TM gap above band 4 of a rectangular photonic crystal of round rods, with plane group p2gg

Light in the plane of an infinite crystal obeys −∇²E = (2πν)² εE, for the field perpendicular to the plane, where ν is 1 over the vacuum wavelength. The cell is spanned by perpendicular vectors of lengths 1 and 1.5. With centres in fractional coordinates, ε = 9 in discs of radius 0.06 centred at (0, 0) and (1/2, 1/2); ε = 9 in discs of radius 0.12 centred at (0.15, 1/4), (0.35, 3/4), (0.65, 1/4) and (0.85, 3/4); and ε = 1 elsewhere. Bound max ν₄(k) and min ν₅(k) over the Brillouin zone.

Bounds, including that on |k|, are rounded outwards (lower ones down, upper ones up). So are the percentages that bound gap/midgap, which come from the printed bounds on ν.

Wave vectors are listed in the reciprocal basis, so exp(2πi G·r) is periodic for integers G = (h, j), and |G|² = h² + (4/9)j². The discs fill f = 2×π×0.06²/1.5 ≈ 0.01508 and 4×π×0.12²/1.5 ≈ 0.12064 of the cell. So ε has mean 2.086 and Fourier coefficients 8 × Σ f F S, where F = 2J₁(x)/x at x = 2π|G| × radius, and S is the mean of exp(−2πi G·r) over the centres. These are the first few, with each entry calculated from unrounded values:

G | G² | x | F | S | coefficient
(0, 1) | 4/9 | 0.25, 0.50 | 0.992, 0.969 | 0, 0 | 0
(1, 0) | 1 | 0.38, 0.75 | 0.982, 0.931 | 0, 0 | 0
(1, 1) | 13/9 | 0.45, 0.91 | 0.975, 0.901 | 1, 0 | 0.118
(0, 2) | 16/9 | 0.50, 1.01 | 0.969, 0.879 | 1, −1 | −0.731
(1, 2) | 25/9 | 0.63, 1.26 | 0.951, 0.815 | 0, 0 | 0
(2, 0) | 4 | 0.75, 1.51 | 0.931, 0.741 | 1, −0.309 | −0.109
(0, 3) | 4 | 0.75, 1.51 | 0.931, 0.741 | 0, 0 | 0

Write [g] for a function's matrix in the kept plane waves. Ritz's method, with [ε], gives upper bounds. By Cauchy–Schwarz, multiplication by a positive g is at least the operator that is [1/g]⁻¹ on those waves and 0 on the rest. Apply that to g = c − ε, with a constant c > 9. The omitted waves then decouple and see ε = c. So replacing [ε] by c − [1/g]⁻¹ gives lower bounds, so long as each omitted wave has |k + G|² ≥ cν².

Symmetry and time reversal leave 1/4 of the zone, a quadrilateral with corners Γ = (0, 0), Y = (0, 1/2), X = (1/2, 0) and S = (1/2, 1/2). There |k| ≤ 0.601, so c = (least omitted |G| − 0.601)²/0.75², rounded down, serves up to ν = 0.75. Where a coarse search puts the edges:

waves | next G² | c | ν₄ at (0, 3/8) | ν₅ at Γ | time
15 | 4 | 3.47 | ≤ 0.569, no lower bound | ≤ 0.578, no lower bound | 3 ms
47 | 97/9 | 12.7 | [0.497, 0.543] | [0.506, 0.565] | 9 ms
133 | 256/9 | 39.8 | [0.5293, 0.5347] | [0.5517, 0.5584] | 33 ms
349 | 676/9 | 115 | [0.53320, 0.53416] | [0.5563, 0.5575] | 0.3 s

With 349 waves, the symmetry points and corners have:

k | vacuum ν² | ν₄ | ν₅
Γ | 0, 4/9 (×2), 1 (×2) | [0.529, 0.531] | [0.556, 0.558]
Y | 1/9 (×2), 1 (×2), 10/9 (×4) | [0.532, 0.534] | [0.665, 0.667]
X | 1/4 (×2), 25/36 (×4) | [0.455, 0.457] | [0.665, 0.668]
S | 13/36 (×4), 5/4 (×4) | [0.392, 0.393] | [0.698, 0.701]

The quadratic form is convex in k. So on a triangle, the top Ritz value in the centre's four lowest states is greatest at a corner, and bounds ν₄ from above. Five triangles give ν₄ ≤ 0.5768:

corners | its ν there
Γ, Y, (1/4, 1/4) | 0.5485, 0.5510, 0.5296
Γ, X, (1/4, 1/4) | 0.5768, 0.4799, 0.5136
(1/4, 1/4), Y, (1/4, 1/2) | 0.5117, 0.5616, 0.4962
(1/4, 1/4), (1/4, 1/2), S | 0.5195, 0.4940, 0.4056
(1/4, 1/4), X, S | 0.5175, 0.4886, 0.4117

For ν₅, take the lower-bound form, replace it by its tangent in k at the centre, and add a large penalty, of rank four, on its own four lowest states there. The least eigenvalue is then at most ν₅², and concave in k, so it's least at a corner. Five triangles give ν₅ ≥ 0.5109:

corners | its ν there
Γ, (0, 1/4), (1/4, 1/4) | 0.5298, 0.5886, 0.6055
Γ, X, (1/4, 1/4) | 0.5109, 0.6351, 0.6060
(0, 1/4), Y, (1/4, 1/4) | 0.5902, 0.6559, 0.6066
(1/4, 1/4), Y, S | 0.6142, 0.6386, 0.6728
(1/4, 1/4), X, S | 0.6088, 0.6353, 0.6815

Now bisect the worst cell repeatedly, each half keeping its parent's bound if that is better.

triangles | max ν₄ ≤ | min ν₅ ≥ | gap/midgap ≥ | time
2 + 2 | 0.6067 | 0.4673 | not proved | 0.2 s
5 + 5 | 0.5768 | 0.5109 | not proved | 0.6 s
20 + 20 | 0.5384 | 0.5561 | 3.2% | 2.6 s
80 + 80 | 0.5354 | 0.5563 | 3.8% | 10 s
240 + 80 | 0.5351 | 0.5563 | 3.8% | 15 s

So 0.5351 < ν < 0.5563 has no TM mode. Conversely ν₄ ≥ 0.5340 at (1/16, 1/8) and ν₅ ≤ 0.5575 at Γ, which encloses both edges and limits the ratio to 4.4%. Before rounding, the cutoff's uncertainty in those two levels makes up nearly all of the enclosures' combined width. Those two Ritz states hold 89% and 52% of their electric energy where ε = 9.

With 147 waves and other sizes:

radius | max ν₄ | min ν₅
0.045, 0.105 | [0.563, 0.577] | [0.589, 0.600]
0.055, 0.115 | [0.538, 0.549] | [0.562, 0.573]
0.065, 0.125 | [0.515, 0.525] | [0.536, 0.545]
0.075, 0.135 | [0.496, 0.504] | [0.513, 0.521]